11 repelling beads joined by 10 springs into a tree

Classical beads a to k move in three dimensions. Each of the springs ab, bc, bk, cd, de, ef, eg, eh, ei, ej has the energy r²/2, and each of the 55 pairs of beads adds −ln r, r being their distance. Springs can cross. Enclose the lowest energy E₀.

Bounds are rounded outwards (lower ones down, upper ones up), the best c down, and energies in other dimensions up. Unless stated otherwise, gaps come from the printed bounds, and shares of the gap are rounded so that they add up.

For any w > 0, −ln r ≥ m(w) − wr²/2 with m = (1 + ln w)/2, and equality at w = 1/r². Giving each pair a weight w leaves Σ m(w) plus a quadratic form in the positions, with the matrix Ω = L − L(w), where L is the springs' graph Laplacian and L(w) that of the weights. So Ω ⪰ 0 proves E₀ ≥ Σ m(w).

Equal weights. The degrees are 1, 3, 2, 2, 6, 1, 1, 1, 1, 1, 1, and det(λ − L) = λ(λ − 1)⁶(λ⁴ − 14λ³ + 61λ² − 86λ + 11). Its lowest nonzero root, 0.1417, must cover the eigenvalue 11w of L(w), so w = 0.01288 (rounded down) and E₀ ≥ −92.19.

Paths. There are 10, 20, 8, 7, 10 pairs at graph distances D = 1, 2, 3, 4, 5. Try w = c/D². By Cauchy–Schwarz a pair's r² is at most D times the sum of r² along a shortest path, so it loads each spring there by c/D, shared equally among such paths. The loads, divided by c, are
de: 1 + 6/2 + 6/3 + 7/4 + 10/5 = 9.75
cd: 1 + 2/2 + 8/3 + 7/4 + 10/5 = 8.4167
bc: 1 + 3/2 + 3/3 + 7/4 + 10/5 = 7.25
ef eg eh ei ej: 1 + 5/2 + 1/3 + 1/4 + 2/5 = 4.4833
ab bk: 1 + 2/2 + 1/3 + 1/4 + 5/5 = 3.5833
Loads up to 1 keep Ω ⪰ 0, so c ≈ 0.1026. The unrounded c gives m ≈ −0.6386, −1.3318, −1.7372, −2.0249, −2.2481 and E₀ ≥ −83.58. Testing Ω directly allows c = 0.1489, for −73.33.

Free weights. E is convex in the Gram matrix of the beads, so its minimum in 10 dimensions is easy to find, and its unrounded distances give the best w, here rounded down.
pairs | D | r | w | m | r in 3D
ab bk | 1 | 1.668 | 0.359 | −0.0122 | 1.67
bc | 1 | 2.829 | 0.124 | −0.5437 | 2.83
cd | 1 | 3.120 | 0.102 | −0.6414 | 3.13
de | 1 | 3.617 | 0.0764 | −0.7859 | 3.64
ef eg eh ei ej | 1 | 1.929 | 0.268 | −0.1584 | 1.87–2.10
ac ck | 2 | 4.294 | 0.0542 | −0.9575 | 4.30
ak | 2 | 1.953 | 0.262 | −0.1697 | 1.95
bd | 2 | 5.949 | 0.0282 | −1.2842 | 5.96
ce | 2 | 6.737 | 0.022 | −1.4084 | 6.76
df dg dh di dj | 2 | 4.749 | 0.0443 | −1.0584 | 4.48–5.73
fg fh fi fj gh gi gj hi hj ij | 2 | 2.780 | 0.129 | −0.5240 | 2.45–3.63
ad dk | 3 | 7.367 | 0.0184 | −1.4977 | 7.38
be | 3 | 9.566 | 0.0109 | −1.7595 | 9.59
cf cg ch ci cj | 3 | 7.734 | 0.0167 | −1.5462 | 7.44–8.86
ae ek | 4 | 10.963 | 0.00832 | −1.8945 | 10.99
bf bg bh bi bj | 4 | 10.509 | 0.00905 | −1.8525 | 10.21–11.69
af ag ah ai aj fk gk hk ik jk | 5 | 11.885 | 0.00707 | −1.9759 | 11.48–13.08
Ω has the diagonal 0.263, 2.074, 1.56, 1.535, 4.534, 0.132, 0.132, 0.132, 0.132, 0.132, 0.263, and exact elimination finds only the positive pivots 0.263, 0.510, 0.464, 0.160, 0.360, 0.002, 0.002, 0.002, 0.001, 0.0003. So E₀ ≥ −63.40. Weights of 14 digits (0.01 s) give −63.35, and with the best of 150 descents in 3D,
−63.35 ≤ E₀ ≤ −62.95.

Relative to the spring energy, which the virial theorem fixes at 27.5, the gap is 106% with equal weights, 75% with paths, 38% with the best c and 1.5% with free weights. The relaxed optimum spans 6 dimensions (numerically), with Σx² = 262, 3.86, 3.86, 3.86, 3.86, 1.91 along its principal axes. The trial has Σx² = 265, 8.49, 6.59. Of the gap, from unrounded values, 0.1% is the quadratic form Ω, and the tangents lose 99.9%, led by the rows of fg (65.9%), df (13.9%) and cf (6.7%). The best energies found in 1D (−57.65) and in 2D (−62.05) obey the same bound.